Raising a lower bound with cutting planes, one fixed square at a time: 7 electrons in 5 orbitals of the aminoxyl radical with the three bonds at N each 40° out of plane

The aminoxyl radical (H₂NO, SMILES N[O]), with the three bonds at N each 40° out of plane. Its heavy atoms lie in the xy plane. Bond lengths in Å: N–O 1.28. We keep 7 electrons in 5 atom-centred combinations of ROHF/cc-pVDZ orbitals of the doublet, and freeze the other 10. They are 1 = sp(N→O), 2 = sp(O→N), 3 = sp(N), 4 = pz(O), 5 = p(O).

Let a_p and b_p remove an up and a down electron from orbital p, and E_pq = a_p†a_q + b_p†b_q. Then H = Σ h_pq E_pq + ½ Σ (pq|rs) (E_pq E_rs − δ_qr E_ps) is defined by these rounded integrals, with h_pq = h_qp and (pq|rs) = (qp|rs) = (rs|pq). Any others are set to zero. That can drop small repulsion integrals, apart from their mean field, which we add to h. With that and the rounding, this H is only a model of the active space. Energies are in millihartree.
h11 = −3788, h22 = −4521, h33 = −3367, h44 = −3943, h55 = −3901, h12 = −619, h13 = −282, h15 = 63, h23 = 35, h25 = 34, h35 = 102
(11|11) = 913, (11|22) = 579, (11|33) = 661, (11|44) = 443, (11|55) = 449, (22|22) = 1057, (22|33) = 387, (22|44) = 796, (22|55) = 778, (33|33) = 782, (33|44) = 323, (33|55) = 336, (44|44) = 802, (44|55) = 706, (55|55) = 768
(12|12) = 19, (13|13) = 66, (14|14) = 5, (15|15) = 4, (23|23) = 8, (24|24) = 73, (25|25) = 68, (35|35) = 3, (45|45) = 38
(11|12) = 31, (11|13) = 54, (11|15) = −12, (11|23) = 3, (11|25) = 2, (11|35) = −7, (22|12) = 29, (22|13) = 45, (22|15) = −10, (22|23) = −50, (22|25) = 5, (22|35) = 5, (33|12) = −8, (33|13) = 2, (33|23) = 26, (33|25) = −6, (33|35) = 2, (44|12) = 4, (44|13) = 34, (44|15) = −7, (44|23) = −37, (44|25) = 4, (44|35) = 9, (55|12) = 2, (55|13) = 28, (55|15) = −6, (55|23) = −35, (55|25) = 6, (55|35) = 10
(12|13) = 11, (12|15) = −2, (12|23) = −2, (12|35) = −2, (13|15) = −8, (13|23) = −10, (13|25) = −9, (13|35) = 3, (14|24) = 5, (23|25) = −3, (24|34) = −5, (25|35) = −5

E₀ is the lowest energy of this finite-basis H for 7 electrons with total spin 1/2. ⟨H⟩ is linear in the moments γ_pq = ⟨E_pq⟩ and Γ(pq|rs) = ⟨E_pq E_rs⟩ − δ_qr γ_ps, the spin-free one- and two-electron reduced density matrices (RDMs). As H is real, we can take the state to be real, with γ_pq = γ_qp and Γ(pq|rs) = Γ(rs|pq) = Γ(qp|sr). Minimizing ⟨H⟩ over all values of the moments that meet a chosen set of necessary conditions is a semidefinite program, and gives a lower bound (the variational 2-RDM method, or bootstrap).

Our operators are the excitations E_pq, the triplet excitations M_pq = √6 b_p†a_q, the singlet pairs S_pq = b_q a_p + b_p a_q, the triplet pairs T_pq = √6 a_q a_p, the hole pairs S† and T†, and c_p = √2 a_p and c†. The square roots only clear fractions. Averaging a state over all directions of its spin leaves γ and Γ unchanged, so we always do so, for trial states too. Then γ and Γ determine the averages of our operators' products, through ⟨a_p†a_q⟩ = γ_pq/2, ⟨a_p†b_r†b_s a_q⟩ = [2Γ(pq|rs) + Γ(ps|rq)]/6 and ⟨a_p†a_r†a_s a_q⟩ = [Γ(pq|rs) − Γ(ps|rq)]/6, and the same with a and b exchanged.

The N-representability conditions that we impose are:
- Sum rules, two for the number of electrons and one for the total spin: Σ γ_pp = 7, Σ_r Γ(pq|rr) = 6γ_pq and Σ Γ(pq|qp) = −12.
- The square O†O has ⟨O†O⟩ ≥ 0 for every real combination O of the operators in a chosen basis, so that their moment matrix ⟨A†B⟩ is positive semidefinite. It has a block for each type of operator, and the constant 1 counts as type E. Complete blocks give the P (S, T), Q (S†, T†) and G (E, M) conditions.

For a cubic operator O, the three-body terms cancel in the anticommutator {O†, O} = O†O + OO†, which we take as its square. So ⟨{O†, O}⟩ ≥ 0 is one more condition on the same moments (Erdahl). Cubic operators in the basis get blocks of their own, with entries ⟨{A†, B}⟩. The blocks Ec and Ma hold the products E_pq c_r (spin 1/2) and M_pq a_r (spin 3/2), and if complete they give the T2 condition. Sc and Ta hold S_pq c_r (spin 1/2) and T_pq a_r (spin 3/2), and give T1. Not all are independent, as S_pq c_r + S_qr c_p + S_rp c_q = 0.

This H is small enough to diagonalize, so we do that first. To make a trial state, we take the main kets of the exact lowest state, and optimize and round their amplitudes. This trial state, which we don't normalize, gives an upper bound. In its kets, pq creates the singlet pair a_p†b_q† + a_q†b_p†, pp creates a_p†b_p†, and a lone p creates a_p†.
ψ = 500|12 33 44 5⟩ + 476|22 33 44 5⟩ + 351|11 33 44 5⟩ + 162|12 44 55 3⟩ + 159|11 44 55 3⟩ + 119|22 44 55 3⟩ + 29|25 33 44 1⟩ − 24|11 22 44 5⟩ + 20|11 35 44 2⟩ − 15|11 22 33 5⟩ + 13|15 22 44 3⟩ + 12|22 33 44 1⟩ − 8|11 22 55 3⟩ − 8|11 33 44 2⟩ − 7|11 22 44 3⟩ − 7|22 44 55 1⟩ + 6|11 25 44 3⟩
Its energy is U ≈ −16758.010, and its correlation energy, counted from the determinant of its most occupied natural orbitals, is 27. The orbitals hold 0.90, 1.10, 1.90, 2.00 and 1.10 electrons. By the gap we mean U minus the lower bound, and by a gain or loss a rise or fall of the lower bound. We also use E₀ to judge our progress and decide when to stop.

We start with every linear and quadratic operator in the basis. The bound is then −16760.609.

Instead of enlarging the basis, we now add cutting planes: single conditions ⟨{O†, O}⟩ ≥ 0, in which O has up to 5 terms with fixed coefficients. The most violated cut on a few operators is the lowest eigenvector of their moment matrix at the minimizer. We also try 1 − θ times that matrix plus θ times the trial state's, which favours an O that nearly annihilates ψ. The eigenvectors are scaled and rounded to integers.

If the square averages to −v at the minimizer and to s in ψ, then moving the minimizer a fraction v/(v + s) of the way to ψ satisfies the cut. So its gain has the ceiling gap × v/(v + s). At each step we search the cubic operators for small sets that give a violated cut, and shortlist up to ten by cheap estimates that use ψ. We make their cuts for θ = 0, 0.5, 0.8 and 0.95, and discard any that the minimizer satisfies. We try the rest by solving again, and keep the best. Those that we show or work through are picked afterwards: the winner, and a random sample that favours cuts from the same set. Choices are made before rounding, and ties or very near ties are broken arbitrarily. Gains, losses and computed bounds follow from the rounded gaps, so a very small gain or loss shows as zero. Moments, matrix entries, weights and other diagnostics are each rounded from unrounded values, so they can disagree in the last digits, or show as zero when small. Numbers are computed in floating point unless they are called proved. Proved bounds are rounded outwards, and the windows between them come from the printed numbers, as do percentages. By the minimizer we mean the optimal moments, taken near their analytic centre if they aren't unique.

The dual solution is a certificate: it writes ⟨H⟩ as the bound plus nonnegative terms, such as weighted squares. A term's slack is its value in ψ, so the slacks add up to the gap and show where the bound, or ψ, falls short. In a tight certificate, an operator's square can therefore have a large weight only if the operator nearly annihilates ψ. A certificate's split into squares isn't unique, so squares that we quote in different places can come from different splits.

Step 1. The gap is 2.599. We try 21 cuts, and show 7.
Slack in each block or other part of the certificate, leaving out any that rounds to zero: E 0.79, M 0.52, S 0.05, S† 0.66, T† 0.58.
The minimizer has Γ(25|52) = −0.674 (−0.640 in ψ; coefficient 68 in ⟨H⟩, counting every term with this moment). For A = E52c1, B = E51c2, C = E31c2 and D = E32c1,
⟨{A†, A}⟩ = 2γ55 + Γ(11|22) − Γ(11|55) + 2Γ(25|52) = 0.423
⟨{A†, B}⟩ = −γ55 + Γ(12|21) − Γ(15|51) − Γ(25|52) = 0.5736, ⟨{B†, B}⟩ = 2γ55 + Γ(11|22) + 2Γ(15|51) − Γ(22|55) = 0.7397
⟨{A†, C}⟩ = −γ35 − Γ(13|51) − Γ(23|52) = 0.0035, ⟨{B†, C}⟩ = 2γ35 + 2Γ(13|51) − Γ(22|35) = 0.013, ⟨{C†, C}⟩ = 2γ33 + Γ(11|22) + 2Γ(13|31) − Γ(22|33) = 0.576
⟨{A†, D}⟩ = 2γ35 − Γ(11|35) + 2Γ(23|52) = −0.0204, ⟨{B†, D}⟩ = −γ35 − Γ(13|51) − Γ(23|52) = 0.0035, ⟨{C†, D}⟩ = −γ33 + Γ(12|21) − Γ(13|31) − Γ(23|32) = 0.574, ⟨{D†, D}⟩ = 2γ33 + Γ(11|22) − Γ(11|33) + 2Γ(23|32) = 0.588
In ψ, these entries are 0.4865; 0.5655, 0.6725; 0.0002, 0.015, 0.577; −0.015, 0.0002, 0.568, 0.578.
θ | O | ⟨{O†, O}⟩ | in ψ | ceiling | gain
0 | 4A − 3B − C + D | −0.46 | 0.25 | 1.68 | 0.537
0.5 | 5A − 4B − 2C + 2D | −0.80 | 0.31 | 1.87 | 0.548
0.95 | 6A − 5B − 2C + 2D | −1.0 | 0.40 | 1.86 | 0.456
0.8 | 5 E52c1 − 4 E51c2 | −0.53 | 0.30 | 1.66 | 0.428
0.5 | 10 M11a2 − 10 M21a2 − M31a5 − M32a5 + M51a5 | −2.1 | 1.2 | 1.65 | 0.207
0.8 | 33 M11a2 − 14 M21a2 + M51a5 − M52a5 | −10 | 6.1 | 1.61 | 0.171
0.95 | 23 M11a2 − M52a5 | −2.8 | 2.2 | 1.46 | 0.196
We keep the square of 5 E52c1 − 4 E51c2 − 2 E31c2 + 2 E32c1. To see why E31c2 and E32c1 go together, note that (E31c2)†|12 33 44 5⟩ = (E32c1)†|12 33 44 5⟩ and (E31c2)†|25 33 44 1⟩ = −(E32c1)†|12 33 44 5⟩. In ψ, |12 33 44 5⟩ and |25 33 44 1⟩ have amplitudes 500 and 29, so they cancel in the adjoint of E31c2 − 0.94 E32c1. Its square averages to 0.020 in ψ, against 0.58 for E31c2 alone.

Step 2. The gap is 2.051. We try 27 cuts, and show 8.
Terms with most slack, taking at most one from each block: the square of E52c1 − 0.8 E51c2 − 0.4 E31c2 + 0.4 E32c1 with weight 32 has 0.39; the square of T12† − 0.06 T35† − 0.05 T23† + 0.04 T25† + … with weight 124 has 0.33; the square of S13† + 0.77 S35† − 0.71 S15† − 0.57 S23† + … with weight 54 has 0.25.
The minimizer has Γ(15|51) = −0.432 (−0.459 in ψ; coefficient 4 in ⟨H⟩). For A = M11a5 and B = M22a5,
⟨{A†, A}⟩ = 3γ11 − 3Γ(11|11) − Γ(11|55) − 2Γ(15|51) = 1.5732
⟨{A†, B}⟩ = −Γ(11|22) − 2Γ(12|21) = −1.7211, ⟨{B†, B}⟩ = 3γ22 − 3Γ(22|22) − Γ(22|55) − 2Γ(25|52) = 1.8706
In ψ, these entries are 1.6247; −1.7135, 1.81124.
θ | O | ⟨{O†, O}⟩ | in ψ | ceiling | gain
0 | 10A + 9B | −1.0 | 0.75 | 1.17 | 0.085
0.5 | 13A + 12B | −1.7 | 0.78 | 1.41 | 0.108
0.8 | 14A + 13B | −2.0 | 0.83 | 1.45 | 0.107
0.95 | 16A + 15B | −2.5 | 1.0 | 1.47 | 0.100
0.5 | 40 E52c1 − 32 E51c2 − 4 E53c1 + E33c2 − E52c3 | −14 | 16 | 0.96 | 0.162
0.8 | 40 E52c1 − 33 E51c2 − 3 E53c1 + E33c2 | −8.9 | 15 | 0.76 | 0.087
0.8 | 12 E52c1 − 10 E51c2 − E53c1 | −0.51 | 1.3 | 0.58 | 0.040
0 | 10 M11a5 + 9 M22a5 − 3 M44a5 | −1.2 | 0.75 | 1.26 | 0.094
We keep the square of 40 E52c1 − 32 E51c2 − 4 E53c1 + E33c2 − E52c3. Note that E52c1|12 33 44 5⟩ = E51c2|12 33 44 5⟩ and E52c1|25 33 44 1⟩ = −2 E51c2|12 33 44 5⟩. In ψ, |12 33 44 5⟩ and |25 33 44 1⟩ have amplitudes 500 and 29, so they cancel in E52c1 − 0.88 E51c2. Its square averages to 0.012 in ψ, against 0.49 for E52c1 alone.

Step 3. The gap is 1.889. We try 20 cuts, and show 7.
For A = E41c2, B = E42c1 and C = E24c2,
⟨{A†, A}⟩ = 2γ44 + Γ(11|22) + 2Γ(14|41) − Γ(22|44) = 0.5733
⟨{A†, B}⟩ = −γ44 + Γ(12|21) − Γ(14|41) − Γ(24|42) = 0.5772, ⟨{B†, B}⟩ = 2γ44 + Γ(11|22) − Γ(11|44) + 2Γ(24|42) = 0.572
⟨{A†, C}⟩ = 2Γ(14|24) = 0.06, ⟨{B†, C}⟩ = −Γ(14|24) = −0.03, ⟨{C†, C}⟩ = 2γ22 − Γ(22|22) + Γ(22|44) + 2Γ(24|42) = 1.68
In ψ, these entries are 0.57426; 0.56961, 0.57426; 0.0374, −0.019, 1.68.
θ | O | ⟨{O†, O}⟩ | in ψ | ceiling | gain
0 | 14A − 14B − C | −2.6 | 1.9 | 1.09 | 0.116
0.5 | 16A − 16B − C | −3.5 | 2.3 | 1.14 | 0.121
0.8 | 19A − 19B − C | −5.0 | 2.9 | 1.20 | 0.122
0.95 | 20A − 20B − C | −5.6 | 3.1 | 1.22 | 0.121
0.5 | 15 E41c2 − 15 E42c1 + E14c1 | −3.3 | 1.9 | 1.20 | 0.134
0.95 | E41c2 − E42c1 | −0.0091 | 0.0093 | 0.93 | 0.050
0.8 | 14 M11a5 + 13 M22a5 − 7 M44a5 | −3.0 | 0.83 | 1.48 | 0.184
We keep the square of 14 M11a5 + 13 M22a5 − 7 M44a5. Note that M11a5|12 33 44 5⟩ = −M22a5|12 33 44 5⟩ and M11a5|25 33 44 1⟩ = M22a5|12 33 44 5⟩. In ψ, |12 33 44 5⟩ and |25 33 44 1⟩ have amplitudes 500 and 29, so they cancel in M11a5 + 0.94 M22a5. Its square averages to 0.004 in ψ, against 1.6 for M11a5 alone.

Step 4. The gap is 1.705. We try 24 cuts, and show 8.
The minimizer has Γ(15|51) = −0.452 (−0.459 in ψ; coefficient 4 in ⟨H⟩) and Γ(11|22) = 0.5825 (0.5797 in ψ). For A = M11a5, B = M22a5, C = M11a2 and D = M31a5,
⟨{A†, A}⟩ = 3γ11 − 3Γ(11|11) − Γ(11|55) − 2Γ(15|51) = 1.6095
⟨{A†, B}⟩ = −Γ(11|22) − 2Γ(12|21) = −1.71693, ⟨{B†, B}⟩ = 3γ22 − 3Γ(22|22) − Γ(22|55) − 2Γ(25|52) = 1.8318
⟨{A†, C}⟩ = −Γ(11|25) − 2Γ(12|51) = −0.0414, ⟨{B†, C}⟩ = Γ(11|25) + 2Γ(12|51) = 0.0414, ⟨{C†, C}⟩ = 3γ11 − 3Γ(11|11) − Γ(11|22) − 2Γ(12|21) = 0.0055
⟨{A†, D}⟩ = 3γ13 − 3Γ(11|13) − 2Γ(13|55) − Γ(15|53) = −0.006, ⟨{B†, D}⟩ = −2Γ(12|23) − Γ(13|22) = 0.063, ⟨{C†, D}⟩ = −Γ(12|53) − 2Γ(13|52) = 0.026, ⟨{D†, D}⟩ = 3γ33 − 2Γ(11|33) + Γ(11|55) − Γ(13|31) − Γ(15|51) − 2Γ(33|55) − Γ(35|53) = 1.64
In ψ, these entries are 1.6247; −1.7135, 1.81124; −0.03343, 0.03343, 0.0072; −0.009, 0.0407, 0.015, 1.64.
θ | O | ⟨{O†, O}⟩ | in ψ | ceiling | gain
0 | 24A + 22B + 14C − D | −2.2 | 2.4 | 0.82 | 0.136
0.5 | 27A + 25B + 13C − D | −2.7 | 2.4 | 0.90 | 0.162
0.8 | 30A + 28B + 13C − D | −3.2 | 2.6 | 0.94 | 0.166
0.95 | 32A + 30B + 13C − D | −3.4 | 2.8 | 0.94 | 0.159
0.95 | 24 M41a2 + M11a4 | −0.66 | 1.7 | 0.48 | 0.036
0 | 28 M21a2 + 13 M51a2 + 2 M21a3 + M22a5 − M51a5 | −2.1 | 3.1 | 0.69 | 0.020
0.95 | 18 M41a2 − M21a4 | −0.38 | 0.94 | 0.49 | 0.037
0.95 | 24 M41a2 − M22a4 | −0.66 | 1.7 | 0.48 | 0.036
We keep the square of 30 M11a5 + 28 M22a5 + 13 M11a2 − M31a5.

Step 5. The gap is 1.539. We try 19 cuts, and show 8.
The minimizer has Γ(24|24) = −0.021 (−0.014 in ψ; coefficient 73 in ⟨H⟩). For A = M41a2 and B = M21a4,
⟨{A†, A}⟩ = 3γ44 + Γ(11|22) − 2Γ(11|44) − Γ(12|21) − Γ(14|41) − 2Γ(22|44) − Γ(24|42) = 0.00331
⟨{A†, B}⟩ = −3Γ(24|24) = 0.0645, ⟨{B†, B}⟩ = 3γ22 − 2Γ(11|22) + Γ(11|44) − Γ(12|21) − Γ(14|41) − 2Γ(22|44) − Γ(24|42) = 0.975
In ψ, these entries are 0.00464; 0.0428, 0.977.
θ | O | ⟨{O†, O}⟩ | in ψ | ceiling | gain
0 | 14A − B | −0.18 | 0.69 | 0.32 | 0.014
0.5 | 16A − B | −0.24 | 0.80 | 0.36 | 0.015
0.8 | 17A − B | −0.26 | 0.86 | 0.36 | 0.014
0.95 | 18A − B | −0.27 | 0.94 | 0.34 | 0.012
0.5 | 21 M41a2 + M11a4 | −0.40 | 1.4 | 0.34 | 0.015
0.95 | 24 M41a2 − M22a4 | −0.46 | 1.7 | 0.33 | 0.012
0 | 19 S11c2 + 15 S22c1 − 2 S13c2 + S33c2 + S44c1 | −2.3 | 1.2 | 1.01 | 0.057
0.95 | 40 S11c2 + 33 S22c1 − 3 S23c1 + 2 S33c1 + S44c1 | −6.6 | 2.5 | 1.12 | 0.019
We keep the square of 19 S11c2 + 15 S22c1 − 2 S13c2 + S33c2 + S44c1.

Step 6. The gap is 1.482. We try 17 cuts, and show 7.
Slack by part: E 0.29, M 0.14, S 0.05, S† 0.19, T† 0.11, cuts 0.70.
Terms with most slack: the square of E52c1 − 0.8 E51c2 − 0.1 E53c1 + 0.03 E33c2 + … with weight 34 has 0.34; the square of E11 + 0.71 E21 − 0.55 E12 − 1.15 + … with weight 316 has 0.21.
The minimizer has Γ(15|51) = −0.464 (−0.459 in ψ; coefficient 4 in ⟨H⟩). For A = E52c1, B = E51c2, C = E53c1, D = E53c2 and F = E33c2,
⟨{A†, A}⟩ = 2γ55 + Γ(11|22) − Γ(11|55) + 2Γ(25|52) = 0.4886
⟨{A†, B}⟩ = −γ55 + Γ(12|21) − Γ(15|51) − Γ(25|52) = 0.57028, ⟨{B†, B}⟩ = 2γ55 + Γ(11|22) + 2Γ(15|51) − Γ(22|55) = 0.6646
⟨{A†, C}⟩ = Γ(11|23) + 2Γ(25|53) = 0.0249, ⟨{B†, C}⟩ = Γ(12|31) − Γ(25|53) = −0.0169, ⟨{C†, C}⟩ = 2γ55 + Γ(11|33) − Γ(11|55) + 2Γ(35|53) = 0.87
⟨{A†, D}⟩ = Γ(12|23) − Γ(15|53) = −0.011, ⟨{B†, D}⟩ = Γ(13|22) + 2Γ(15|53) = −0.039, ⟨{C†, D}⟩ = Γ(12|33) − Γ(12|55) = 0.777, ⟨{D†, D}⟩ = 2γ55 + Γ(22|33) − Γ(22|55) + 2Γ(35|53) = 1.13
⟨{A†, F}⟩ = −Γ(15|33) = −0.026, ⟨{B†, F}⟩ = 2Γ(15|33) = 0.053, ⟨{C†, F}⟩ = −Γ(12|35) = 0.25, ⟨{D†, F}⟩ = 2γ35 − Γ(22|35) + 2Γ(33|35) = −0.88, ⟨{F†, F}⟩ = 2γ33 + 2Γ(33|33) = 7.38
In ψ, these entries are 0.4865; 0.56548, 0.6725; 0.0266, −0.0252, 0.88; 0.006, −0.052, 0.78, 1.13; −0.026, 0.053, 0.25, −0.88, 7.39.
θ | O | ⟨{O†, O}⟩ | in ψ | ceiling | gain
0 | 34A − 29B − 4C + 3D + F | −6.3 | 11 | 0.54 | 0.084
0.5 | 39A − 33B − 4C + 2D + F | −7.4 | 12 | 0.57 | 0.123
0.8 | 40A − 34B − 4C + F + D | −5.1 | 13 | 0.42 | 0.075
0.95 | 40A − 34B − 3C + F + D | −6.0 | 13 | 0.47 | 0.066
0.8 | 20 E52c1 − 17 E51c2 − E53c1 | −1.0 | 3.4 | 0.34 | 0.022
0.8 | 40 M11a2 − 16 M51a2 − 2 M52a5 + M11a5 − M21a5 | −3.8 | 4.9 | 0.65 | 0.019
0 | 40 M21a2 − 4 M21a3 + 4 M22a3 + 2 M21a5 − M51a5 | −2.1 | 5.7 | 0.40 | 0.025
We keep the square of 39 E52c1 − 33 E51c2 − 4 E53c1 + 2 E53c2 + E33c2.

Step 7. The gap is 1.359. We try 17 cuts, and show 5.
The minimizer has Γ(25|52) = −0.653 (−0.640 in ψ; coefficient 68 in ⟨H⟩). For A = S25c1, B = S15c2 and C = S35c1,
⟨{A†, A}⟩ = 4 − 2γ11 − 2γ22 − 2γ55 + Γ(11|22) + Γ(11|55) + 2Γ(22|55) + 2Γ(25|52) = 0.4616
⟨{A†, B}⟩ = −2 + γ11 + γ22 + γ55 − Γ(11|55) + Γ(12|21) − Γ(15|51) − Γ(22|55) − Γ(25|52) = 0.566345, ⟨{B†, B}⟩ = 4 − 2γ11 − 2γ22 − 2γ55 + Γ(11|22) + 2Γ(11|55) + 2Γ(15|51) + Γ(22|55) = 0.69632
⟨{A†, C}⟩ = −2γ23 + Γ(11|23) + 2Γ(23|55) + 2Γ(25|53) = 0.036, ⟨{B†, C}⟩ = γ23 + Γ(12|31) − Γ(23|55) − Γ(25|53) = −0.0232, ⟨{C†, C}⟩ = 4 − 2γ11 − 2γ33 − 2γ55 + Γ(11|33) + Γ(11|55) + 2Γ(33|55) + 2Γ(35|53) = 0.903
In ψ, these entries are 0.4862; 0.5656, 0.6722; 0.029, −0.026, 0.90.
θ | O | ⟨{O†, O}⟩ | in ψ | ceiling | gain
0 | 16A − 13B − C | −0.60 | 2.1 | 0.30 | 0.009
0.8 | 13A − 11B − C | −0.25 | 1.3 | 0.219 | 0.004
0 | 35 S25c1 − 28 S15c2 + 16 S23c1 − 15 S13c2 + S33c2 | −4.6 | 13 | 0.36 | 0.011
0 | 30 S25c1 − 24 S15c2 + 8 S23c1 − 7 S13c2 − 2 S35c1 | −3.9 | 6.9 | 0.49 | 0.020
0 | 17 S25c1 − 14 S15c2 − 2 S35c1 − 2 S55c2 | −0.86 | 2.3 | 0.37 | 0.010
We keep the square of 30 S25c1 − 24 S15c2 + 8 S23c1 − 7 S13c2 − 2 S35c1. Note that S25c1|12 33 44 5⟩ = S15c2|12 33 44 5⟩ and S25c1|25 33 44 1⟩ = −2 S15c2|12 33 44 5⟩. In ψ, |12 33 44 5⟩ and |25 33 44 1⟩ have amplitudes 500 and 29, so they cancel in S25c1 − 0.88 S15c2. Its square averages to 0.011 in ψ, against 0.49 for S25c1 alone.

Step 8. The gap is 1.339. We try 6 cuts, and show 4.
The minimizer has Γ(15|51) = −0.449 (−0.459 in ψ; coefficient 4 in ⟨H⟩). For A = M11a5, B = M22a5, C = M11a2 and D = M31a5,
⟨{A†, A}⟩ = 3γ11 − 3Γ(11|11) − Γ(11|55) − 2Γ(15|51) = 1.60079
⟨{A†, B}⟩ = −Γ(11|22) − 2Γ(12|21) = −1.71263, ⟨{B†, B}⟩ = 3γ22 − 3Γ(22|22) − Γ(22|55) − 2Γ(25|52) = 1.83600
⟨{A†, C}⟩ = −Γ(11|25) − 2Γ(12|51) = −0.04138, ⟨{B†, C}⟩ = Γ(11|25) + 2Γ(12|51) = 0.04138, ⟨{C†, C}⟩ = 3γ11 − 3Γ(11|11) − Γ(11|22) − 2Γ(12|21) = 0.0080
⟨{A†, D}⟩ = 3γ13 − 3Γ(11|13) − 2Γ(13|55) − Γ(15|53) = −0.0004, ⟨{B†, D}⟩ = −2Γ(12|23) − Γ(13|22) = 0.057, ⟨{C†, D}⟩ = −Γ(12|53) − 2Γ(13|52) = 0.022, ⟨{D†, D}⟩ = 3γ33 − 2Γ(11|33) + Γ(11|55) − Γ(13|31) − Γ(15|51) − 2Γ(33|55) − Γ(35|53) = 1.63
In ψ, these entries are 1.62470; −1.71349, 1.81124; −0.03343, 0.03343, 0.0072; −0.0093, 0.0407, 0.015, 1.64.
θ | O | ⟨{O†, O}⟩ | in ψ | ceiling | gain
0 | 26A + 24B + 13C − D | −0.15 | 2.4 | 0.079 | 0.004
0.5 | 28A + 26B + 13C − D | −0.12 | 2.5 | 0.061 | 0.008
0 | 40 E52c1 − 32 E51c2 + 18 E32c1 − 17 E31c2 + E33c2 | −2.5 | 20 | 0.149 | 0.001
0.5 | 39 M51a2 + 34 M21a2 + 3 M52a3 + 2 M21a3 − 2 M51a3 | −1.7 | 6.8 | 0.268 | 0.001
We keep the square of 28 M11a5 + 26 M22a5 + 13 M11a2 − M31a5.

Step 9. The gap is 1.331. We try 9 cuts, and show 4.
For A = E43c4 and B = E44c3,
⟨{A†, A}⟩ = 2γ44 + Γ(33|44) + 2Γ(34|43) − Γ(44|44) = 1.998067
⟨{A†, B}⟩ = −γ44 − Γ(44|44) = −3.996276, ⟨{B†, B}⟩ = 2γ44 + 2Γ(44|44) = 7.992553
In ψ, these entries are 1.99937; −3.99874, 7.99748.
θ | O | ⟨{O†, O}⟩ | in ψ | ceiling | gain
0 | 2A + B | −0.00028 | 0 | 1.33 | 0.000
0 | 30 E52c1 − 24 E51c2 + 10 E32c1 − 9 E31c2 − 2 E53c1 | −2.6 | 8.8 | 0.30 | 0.007
0.5 | 28 E52c1 − 23 E51c2 − 2 E53c1 + E32c1 | −0.48 | 6.8 | 0.088 | 0.000
0.5 | 39 M51a2 + 33 M21a2 + 3 M52a3 + 2 M21a3 − 2 M51a3 | −0.55 | 6.6 | 0.102 | 0.000
We keep the square of 30 E52c1 − 24 E51c2 + 10 E32c1 − 9 E31c2 − 2 E53c1.

With 9 cuts, the bound is −16759.334 and the gap is 1.324. We stop here, because our limited search finds no candidate that gains much, though a wider one might. These are the cuts' weights in the final certificate, and what each is now worth:
step | gain when added | weight now | loss if removed now
1 | 0.548 | 0 | 0.000
2 | 0.162 | 0 | 0.000
3 | 0.184 | 0 | 0.000
4 | 0.166 | 0 | 0.000
5 | 0.057 | 0.057 | 0.140
6 | 0.123 | 0.027 | 0.158
7 | 0.020 | 0.0060 | 0.012
8 | 0.008 | 0.084 | 0.012
9 | 0.007 | 0.0052 | 0.007
Putting the cuts' terms into the basis instead (22 more operators), so that the solver can choose the coefficients, leaves a gap of 1.107.

For comparison, we can always take the most violated cut that we find, with θ = 0. To offset the factors √6, we divide the violations in blocks Ma and Ta by 1.5 before comparing them. That gives these cuts and gaps: 4 E52c1 − 3 E51c2 − E31c2 + E32c1 → 2.062; 18 E41c2 − 18 E42c1 + E14c1 − E24c2 → 1.983; 10 E52c1 − 8 E51c2 − E53c1 → 1.873; 37 E52c1 − 30 E51c2 + 15 E32c1 − 14 E31c2 + E33c2 → 1.793; 32 M51a2 + 22 M21a2 + 3 M52a3 − 2 M51a3 − M11a3 → 1.762; 23 M11a5 + 21 M22a5 + 9 M11a2 − M31a5 → 1.642; 40 S22c1 + 39 S11c2 + 2 S12c3 + 2 S33c2 + 2 S44c2 → 1.618; 19 E52c1 − 15 E51c2 + 6 E51c1 − 5 E52c2 − E53c1 → 1.594; 33 E52c1 − 28 E51c2 − 5 E53c1 + 3 E53c2 + E33c2 → 1.435. After as many cuts, the search above had 1.324.

Completing every cubic block would leave a gap of 0.198.

The sum-of-squares certificate for the conditions that we chose, rounded to rational numbers and verified in exact arithmetic, proves E₀ ≥ −16759.335.

With the trial state, we have proved −16759.335 ≤ E₀ ≤ −16758.010, a window of 1.325, or 4.9% of ψ's correlation energy. Our earlier diagonalization gave E₀ ≈ −16758.063, so the lower bound is off by 1.272 and the upper by 0.053.